The order of the low levels of Li₂H₂⁶⁺ (R × 2R rectangle, R = 1.25 bohr)

Two electrons move in the continuum around fixed nuclei: Li(1), H(1), H(2) and Li(2) go round a rectangle, whose side Li(1)–H(1) is R and whose side H(1)–H(2) is 2R, where R = 1.25. In atomic units Ĥ = h₁ + h₂ + 1/r₁₂, with h = −∇²/2 − 3/r_Li(1) − 1/r_H(1) − 1/r_H(2) − 3/r_Li(2). Energies omit the nuclear repulsion, 2·3/1.25 + 1/2.5 + 9/2.5 + 2·3/2.795 ≈ 10.947. The point group is C2v, with Li(1) at (0, −1.25, −0.31), H(1) at (0, −1.25, 0.94), H(2) at (0, 1.25, 0.94) and Li(2) at (0, 1.25, −0.31). Levels are numbered 1¹A₁, 2¹A₁, … in each sector. How much of their order can be proved?

Bounds are rounded outwards (lower ones down, upper ones up). Gaps come from the printed numbers.

The states of h below −1.81 are counted by the eigenvalues above 1 of its Birman–Schwinger kernel. Expanding that in 1540 Sturmians, with a bound on the rest, shows that eigenvalue number 21 is at most 0.974, so there are only 20: 8×a₁ + 6×b₂ + 4×b₁ + 2×a₂. Gaussian orbitals |i⟩ approximate those, and a₂ + 2×a₁ + 3×b₂ + b₁ more allow for correlation. Bounds on their residuals prove h ≥ Σ eᵢ|i⟩⟨i| − 1.81(1 − P), where P projects on all 27. These are the main ones used below, with their radius about the centre of charge, their mean inverse distance from each kind of centre (which shows where they sit) and their e:

orbital | √⟨r²⟩ | ⟨1/r_Li(1)⟩ | ⟨1/r_H(1)⟩ | e
1a₁ | 1.37 | 1.67 | 0.60 | −6.910
1b₂ | 1.39 | 1.71 | 0.60 | −6.855
2a₁ | 1.40 | 0.75 | 0.81 | −4.045
3a₁ | 1.55 | 0.71 | 0.63 | −3.655
2b₂ | 1.8 | 0.68 | 0.97 | −3.606
1b₁ | 1.7 | 0.64 | 0.52 | −3.410
4a₁ | 2.2 | 0.60 | 0.45 | −2.929

Without repulsion a configuration has its bare energy, the sum of its e. A state with an electron outside P is only known to lie above −6.910 − 1.81 = −8.720, a ceiling on every bound from these orbitals. Bazley's projection restores part of the repulsion: by Cauchy–Schwarz, 1/r₁₂ is at least the operator that is (Q r₁₂ Q)⁻¹ on a set Q of configurations and 0 elsewhere, so that replacement lowers every level. Here Q holds all 729 products, and the true Ĥ in the same space gives upper bounds (31 s). Each gap is relative to the level's distance below the one-electron ion at −6.909.

level | leading configuration (uncertified) | its bare energy | lower | upper | gap
1¹A₁ | (1a₁)² 54% | −6.910 − 6.910 = −13.820 | −13.360 | −13.356 | 0.062%
1³B₂ | 1a₁ 1b₂ over 99% | −6.910 − 6.855 = −13.765 | −13.357 | −13.353 | 0.062%
1¹B₂ | 1a₁ 1b₂ 96% | −6.910 − 6.855 = −13.765 | −12.243 | −12.045 | 3.9%
2¹A₁ | (1b₂)² 52% | −6.855 − 6.855 = −13.710 | −12.238 | −12.042 | 3.8%
1³A₁ | 1a₁ 2a₁ 88% | −6.910 − 4.045 = −10.955 | −10.416 | −10.402 | 0.40%
3¹A₁ | 1a₁ 2a₁ 74% | −6.910 − 4.045 = −10.955 | −10.374 | −10.345 | 0.84%
2³B₂ | 1b₂ 2a₁ 84% | −6.855 − 4.045 = −10.900 | −10.367 | −10.354 | 0.38%
2¹B₂ | 1b₂ 2a₁ 68% | −6.855 − 4.045 = −10.900 | −10.347 | −10.325 | 0.64%
2³A₁ | 1a₁ 3a₁ 66% | −6.910 − 3.655 = −10.565 | −10.029 | −10.011 | 0.58%
3³B₂ | 1a₁ 2b₂ 42% | −6.910 − 3.606 = −10.516 | −10.006 | −9.983 | 0.75%
4¹A₁ | 1a₁ 3a₁ 70% | −6.910 − 3.655 = −10.565 | −9.955 | −9.901 | 1.8%
3¹B₂ | 1b₂ 3a₁ 58% | −6.855 − 3.655 = −10.510 | −9.945 | −9.884 | 2.1%
4³B₂ | 1b₂ 3a₁ 53% | −6.855 − 3.655 = −10.510 | −9.823 | −9.797 | 0.90%
3³A₁ | 1b₂ 2b₂ 65% | −6.855 − 3.606 = −10.461 | −9.819 | −9.790 | 1.0%
1³B₁ | 1a₁ 1b₁ 89% | −6.910 − 3.410 = −10.320 | −9.809 | −9.798 | 0.38%
1¹B₁ | 1a₁ 1b₁ 86% | −6.910 − 3.410 = −10.320 | −9.786 | −9.771 | 0.52%
1¹A₂ | 1b₂ 1b₁ 81% | −6.855 − 3.410 = −10.265 | −9.759 | −9.747 | 0.42%
1³A₂ | 1b₂ 1b₁ 86% | −6.855 − 3.410 = −10.265 | −9.758 | −9.747 | 0.39%
4¹B₂ | 1a₁ 2b₂ 55% | −6.910 − 3.606 = −10.516 | −9.756 | −9.688 | 2.4%
5¹A₁ | 1b₂ 2b₂ 66% | −6.855 − 3.606 = −10.461 | −9.744 | −9.670 | 2.7%
4³A₁ | 1a₁ 4a₁ 76% | −6.910 − 2.929 = −9.839 | −9.428 | −9.417 | 0.44%

The same calculation puts every other level at −9.413 or above, so exactly 11·1 + 10·3 = 41 states lie lower, counting each level's spin and spatial degeneracy. The proved order is {1¹A₁, 1³B₂} < {1¹B₂, 2¹A₁} < 1³A₁ < {3¹A₁, 2³B₂, 2¹B₂} < 2³A₁ < 3³B₂ < {4¹A₁, 3¹B₂} < {4³B₂, 3³A₁, 1³B₁} < 1¹B₁ < {1¹A₂, 1³A₂, 4¹B₂, 5¹A₁} < 4³A₁, with chains of overlapping enclosures in braces. Within braces, 2³B₂ lies below 2¹B₂; 1¹A₂ and 1³A₂ lie below 5¹A₁. Repulsion puts 1³A₂ below 5¹A₁, although 1b₂ 1b₁ starts 0.196 above 1b₂ 2b₂.

Separate Temple–Lehmann bounds with correlated Gaussians narrow 1¹A₁ to [−13.3562189, −13.3561979], 1³B₂ to [−13.3534899, −13.3534633] and 1¹B₂ to [−12.0655408, −12.0655049]. That sharpens the order to 1¹A₁ < 1³B₂ < {2¹A₁, 1¹B₂} < 1³A₁ < {3¹A₁, 2³B₂, 2¹B₂} < 2³A₁ < 3³B₂ < {4¹A₁, 3¹B₂} < {4³B₂, 3³A₁, 1³B₁} < 1¹B₁ < {1¹A₂, 1³A₂, 4¹B₂, 5¹A₁} < 4³A₁. Within braces, 2³B₂ lies below 2¹B₂; 1¹A₂ and 1³A₂ lie below 5¹A₁.

Where one configuration makes up at least half of both a triplet and a singlet of the same symmetry, the best of these enclosures test Hund's rule. The means are those of the pure configuration in each spin:

configuration | levels | ⟨r₁₂⟩ | ⟨1/r₁₂⟩ | singlet − triplet | lower level
1a₁ 1b₂ | 1³B₂, 1¹B₂ | 2.53, 0.737 | 0.411, 1.86 | [1.2879225, 1.2879850] | triplet
1a₁ 2a₁ | 1³A₁, 3¹A₁ | 1.92, 1.83 | 0.618, 0.755 | [0.028, 0.071] | triplet
1b₂ 2a₁ | 2³B₂, 2¹B₂ | 1.92, 1.85 | 0.619, 0.744 | [0.007, 0.042] | triplet
1a₁ 3a₁ | 2³A₁, 4¹A₁ | 1.90, 1.81 | 0.640, 0.749 | [0.056, 0.128] | triplet
1b₂ 3a₁ | 4³B₂, 3¹B₂ | 1.91, 1.83 | 0.648, 0.730 | [−0.148, −0.061] | singlet
1b₂ 2b₂ | 3³A₁, 5¹A₁ | 2.17, 2.08 | 0.581, 0.691 | [0.046, 0.149] | triplet
1a₁ 1b₁ | 1³B₁, 1¹B₁ | 2.03, 1.94 | 0.592, 0.667 | [0.012, 0.038] | triplet
1b₂ 1b₁ | 1³A₂, 1¹A₂ | 2.01, 1.99 | 0.598, 0.654 | [−0.012, 0.011] | undecided